A nuclear rotor with two frozen quasiparticles at spin 9: bounds from sums of squares

A rigid core with rotational constants a_k = 3, 6, 1 carries a fixed angular momentum j = (11/2, 0, 9/2). Its energy is Σ a_k (S_k − j_k)², less the constant 111. On the 19 states of S = 9, with [S_x, S_y] = iS_z,
H = 3 S_x² + 6 S_y² + S_z² − 33 S_x − 9 S_z.
Bound the lowest eigenvalue E.

Bounds are rounded outwards (lower ones down, upper ones up). Gaps and percentages come from the printed numbers, unless stated otherwise.

A coherent state along the unit vector n has ⟨S_x²⟩ = 76.5 n_x² + 4.5, so ⟨H⟩ = 229.5 n_x² + 459 n_y² + 76.5 n_z² − 297 n_x − 81 n_z + 45. At n = (0.71, 0, √0.4959), E ≤ −69.28. At the unrounded minimum the curvatures of ⟨H⟩/S are 29.75 and 97.72, so harmonic fluctuations would lower its −69.286 by (√97.72 − √29.75)²/4, to −74.194 (uncertified). With m the projection on the unrounded best n, the states m = 8 and 7 lie 63.7 and 123 above m = 9, and |⟨9|H|7⟩| ≈ 24.7. Mixing m ≥ 7 gives E ≤ −74.072, m ≥ 5 gives E ≤ −74.696, m ≥ 1 gives E ≤ −74.857 and m ≥ −7 gives E ≤ −74.865.

Berezin–Lieb. H is an integral over coherent-state projectors, which resolve the identity, of a function found by S_x → 10 n_x and S_x² → 10·10.5 n_x² − 5. So E is at least that function's minimum on the sphere. The function is 315 n_x² + 630 n_y² + 105 n_z² − 330 n_x − 90 n_z − 50. Adding −48.3 (n² − 1) and completing squares, E ≥ −50 + 48.3 − 165²/266.7 − 45²/56.7 ≥ −139.50.

Real squares. Adding −0.37 times the Casimir S_x² + S_y² + S_z² = 90 gives H − 33.3 = 2.63 S_x² + 5.63 S_y² + 0.63 S_z² − 33 S_x − 9 S_z. Completing each square, E ≥ 33.3 − 16.5²/2.63 − 4.5²/0.63 ≥ −102.36. Equality would need the sharp values S_x ≈ 6.27, S_y = 0 and S_z ≈ 7.14, against ΔS_x ΔS_y ≥ |⟨S_z⟩|/2 ≈ 3.57.

Complex squares are positive too, and bring in the commutators:
A = 2.471 S_x + 3.33 iS_y − 16.16, A†A = 6.105841 S_x² + 11.0889 S_y² − 79.86272 S_x − 8.22843 S_z + 261.1456,
B = 0.471 S_z − 0.68 iS_y − 2.835, B†B = 0.4624 S_y² + 0.221841 S_z² − 0.32028 S_x − 2.67057 S_z + 8.037225.
With −0.529 times the Casimir,
H − 47.61 = 2.471 S_x² + 5.471 S_y² + 0.471 S_z² − 33 S_x − 9 S_z = A†A/2.471 + B†B/0.471 + r S_y² − 16.16²/2.471 − 2.835²/0.471,
where r = 5.471 − 3.33²/2.471 − 0.68²/0.471 ≈ 0.0016 > 0. So E ≥ 47.61 − 16.16²/2.471 − 2.835²/0.471 ≥ −75.14.

Diagonalization gives E ≤ −74.86508, which is about 5.58 below the best coherent state's −69.286. Gaps are shares of that 5.58. The ground state's unrounded moments give ⟨A†A/2.471⟩ ≈ 0.11, ⟨B†B/0.471⟩ ≈ 0.16 and ⟨r S_y²⟩ ≈ 0.0038. The harmonic estimate is too high by 12%. The best sums of squares of polynomials of degree d in the spin give these bounds, beside the (uncertified) moments of their dual solutions. Each row has its own certificate, which isn't printed, so d = 1 can beat the rounded squares above.
d | operators | E ≥ | gap | ⟨S_x²⟩ | ⟨S_y²⟩ | ⟨S_z²⟩ | ⟨S_x⟩ | ⟨S_z⟩ | time
1 | 4 | −75.13431 | 4.8% | 46.77 | 2.24 | 40.99 | 6.54 | 6.02 | 30 ms
2 | 9 | −74.86556 | 0.0086% | 46.29 | 2.33 | 41.38 | 6.51 | 6.04 | 70 ms
exact | – | −74.86509 | – | 46.29 | 2.33 | 41.38 | 6.51 | 6.04 | –

For other spins, with the linear terms multiplied by S/9, the energy, that scale and each method's gap are below. The row S = 9 uses the figures above, and the others unrounded ones.
S | E ≤ | scale | Berezin–Lieb | real squares | d = 1 | d = 2
2 | 1.25 | 1.46 | 1151% | 386% | 85% | ≤0.01%
9/2 | −11.39 | 3.04 | 1111% | 439% | 15% | 0.030%
9 | −74.86 | 5.58 | 1158% | 493% | 4.8% | 0.0086%
18 | −359.94 | 10.6 | 1190% | 526% | 2.1% | ≤0.01%
36 | −1562.77 | 20.7 | 1206% | 543% | 1.0% | ≤0.01%